Certifying the spin gap of an acyclic C₁₁H₁₃ non-Kekulé triradical in the Hubbard model

The molecule is C₁₁H₁₃, with the SMILES [CH2]C(=C)C=C(C([CH2])=C)C([CH2])=C. Its 11 carbons, numbered in that order, have one π orbital each, and the 10 bonds are 1–2–3, 4–5–6–7, 9–10, 2–4, 5–9, 6–8 and 9–11. The Hamiltonian is H = −t Σ hᵢⱼ + U Σ nᵢ↑nᵢ↓, where hᵢⱼ = Σσ (c†ᵢσ cⱼσ + h.c.) hops along a bond. Here t = 1 and U = 1.5, so energies are in units of t.

For 11 π electrons in this finite lattice model, E(S) is the lowest energy with total spin S. Which spin lies lowest, and by how much?

Bounds are rounded outwards (lower ones down, upper ones up). Gaps and percentages come from the rounded numbers.

The Hückel levels are ±2.2143, ±1.6751, ±1.4142, ±0.5392 and 0 (three times), so 11 free electrons leave an open shell, with three in the three orbitals at 0. That level is spanned by |1⟩ − |3⟩, |7⟩ − |8⟩ and |10⟩ − |11⟩. Atoms 2, 5, 7, 8, 10 and 11 form one sublattice, against five in the other, so Lieb's theorem gives S = 1/2, but not the size of the gap. The table has the first four of the six possible spins.

S | multiplets | free electrons | E(S) ≤ (Lanczos vector)
1/2 | 104,544 | −11.69 | −8.6295
3/2 | 81,675 | −11.69 | −8.6084
5/2 | 24,200 | −10.61 | −7.9427
7/2 | 2,904 | −7.78 | −5.8101

The trial states suggest Δ = E(3/2) − E(1/2) ≈ 0.0211, but a positive lower bound on Δ needs a lower bound on E(3/2) above −8.6295. We minimize ⟨H⟩ over moments for which ⟨A†B⟩ is a positive semidefinite matrix, and verify the dual solution in interval arithmetic. The sector enters as ⟨A†Z⟩ = 0 for Z = Σnᵢ − 11 and the total Sᶻ − S and S⁺, which annihilate a multiplet's top state. Moments are averaged over particle–hole conjugation and the 16 permutations of the atoms that preserve H. Rung 0 draws A and B from 1, cᵢσ, nᵢ, nᵢ↑nᵢ↓, cᵢ↑cᵢ↓ and the spins Sᵢ, and each later rung adds a family, all together with adjoints, spin-rotated images and i ↔ j.

rung | added | moments | seconds | E(1/2) ≥ | E(3/2) ≥ | Δ ≥ | Δ ≤
0 | – | 168 and 168 | 0.3 | −11.6858 | −11.6858 | −3.0563 | 3.0774
1 | nᵢ↓cᵢ↑ on the 11 atoms | 224 and 224 | 0.4 | −9.1355 | −8.8704 | −0.2409 | 0.5271
2 | Sᶻᵢcⱼ↑ + S⁻ᵢcⱼ↓ on the 10 bonds | 391 and 391 | 0.8 | −8.8136 | −8.7073 | −0.0778 | 0.2052
3 | Sᶻᵢcₖ↑ + S⁻ᵢcₖ↓ on the 13 pairs i, k two bonds apart | 712 and 712 | 2.4 | −8.6731 | −8.6484 | −0.0189 | 0.0647
4 | nᵢcⱼ↑ on the 10 bonds | 1018 and 1018 | 5.0 | −8.6693 | −8.6438 | −0.0143 | 0.0609
5 | c†ⱼ↓cᵢ↑cᵢ↓ on the 10 bonds | 1384 and 1384 | 9.1 | −8.6573 | −8.6324 | −0.0029 | 0.0489
6 | c†c and cc on all 55 pairs (the D, Q and G conditions) | 2192 and 2192 | 33 | −8.6501 | −8.6234 | 0.0061 | 0.0417
7 | the spin-½ parts of c†cc, one factor per atom, on the 13 connected triples | 3636 and 3636 | 111 | −8.6414 | −8.6166 | 0.0129 | 0.0330

Rung 6 is the first to prove Δ > 0, and the last bracket is 95% as wide as the expected gap. For the other spins, rung 1 without the condition on S⁺ gives E(S) ≥ −8.0681 for all S ≥ 5/2. So the ground state is a doublet, and these bounds put every other spin at least 0.0129 higher. The differences of each rung's two lower bounds, 0.2651, 0.1063, 0.0247, 0.0255, 0.0249, 0.0267 and 0.0248 from rung 1 on, are only estimates. At rung 6, a rotation-invariant mixture with only ⟨S²⟩ ≥ 15/4 has 955 moments and gives E(3/2) ≥ −8.6483, a loss of 0.0249. Keeping Sᶻ = 3/2 but dropping the condition on S⁺ gives −8.6235, a loss of 0.0001.

Some uncertified moments at rung 7, beside the symmetry-averaged trial states', are:

moment | S = 1/2, optimum | S = 1/2, trial | S = 3/2, optimum | S = 3/2, trial
⟨Sᶻ₁⟩ | −0.112 | −0.101 | 0.269 | 0.271
⟨Sᶻ₂⟩ | 0.022 | 0.020 | −0.041 | −0.042
⟨Sᶻ₄⟩ | −0.040 | −0.037 | −0.025 | −0.025
⟨Sᶻ₅⟩ | 0.030 | 0.027 | 0.012 | 0.008
⟨Sᶻ₆⟩ | −0.037 | −0.036 | −0.049 | −0.050
⟨Sᶻ₇⟩ | 0.196 | 0.191 | 0.279 | 0.279
⟨h₁₂⟩ | 1.213 | 1.217 | 1.224 | 1.228
⟨h₂₄⟩ | 0.846 | 0.838 | 0.815 | 0.807
⟨h₄₅⟩ | 1.458 | 1.471 | 1.480 | 1.494
⟨h₅₆⟩ | 0.759 | 0.749 | 0.743 | 0.734
⟨h₆₇⟩ | 1.237 | 1.242 | 1.243 | 1.247
electrons per orbital at −1.4142 | 1.956 | 1.955 | 1.956 | 1.954
electrons per orbital at −0.5392 | 1.866 | 1.876 | 1.884 | 1.896
electrons per orbital at 0.0000 | 1.000 | 1.000 | 1.000 | 1.000
electrons per orbital at 0.5392 | 0.134 | 0.124 | 0.116 | 0.104
electrons per orbital at 1.4142 | 0.044 | 0.045 | 0.044 | 0.046

For other values of U the first rungs give these lower bounds on Δ.

U | E(1/2) ≤ | E(3/2) ≤ | difference | rung 1 | rung 2 | rung 3 | rung 4 | rung 5 | rung 6
1 | −9.539 | −9.527 | 0.012 | −0.119 | −0.043 | −0.009 | −0.006 | 0.000 | 0.006
2 | −7.818 | −7.790 | 0.028 | −0.371 | −0.115 | −0.036 | −0.030 | −0.013 | −0.002
4 | −5.423 | −5.387 | 0.036 | −0.703 | −0.228 | −0.088 | −0.078 | −0.055 | −0.043
8 | −3.128 | −3.101 | 0.027 | −0.737 | −0.243 | −0.076 | −0.070 | −0.052 | −0.045
16 | −1.633 | −1.617 | 0.016 | −0.488 | −0.152 | −0.029 | −0.027 | −0.018 | −0.015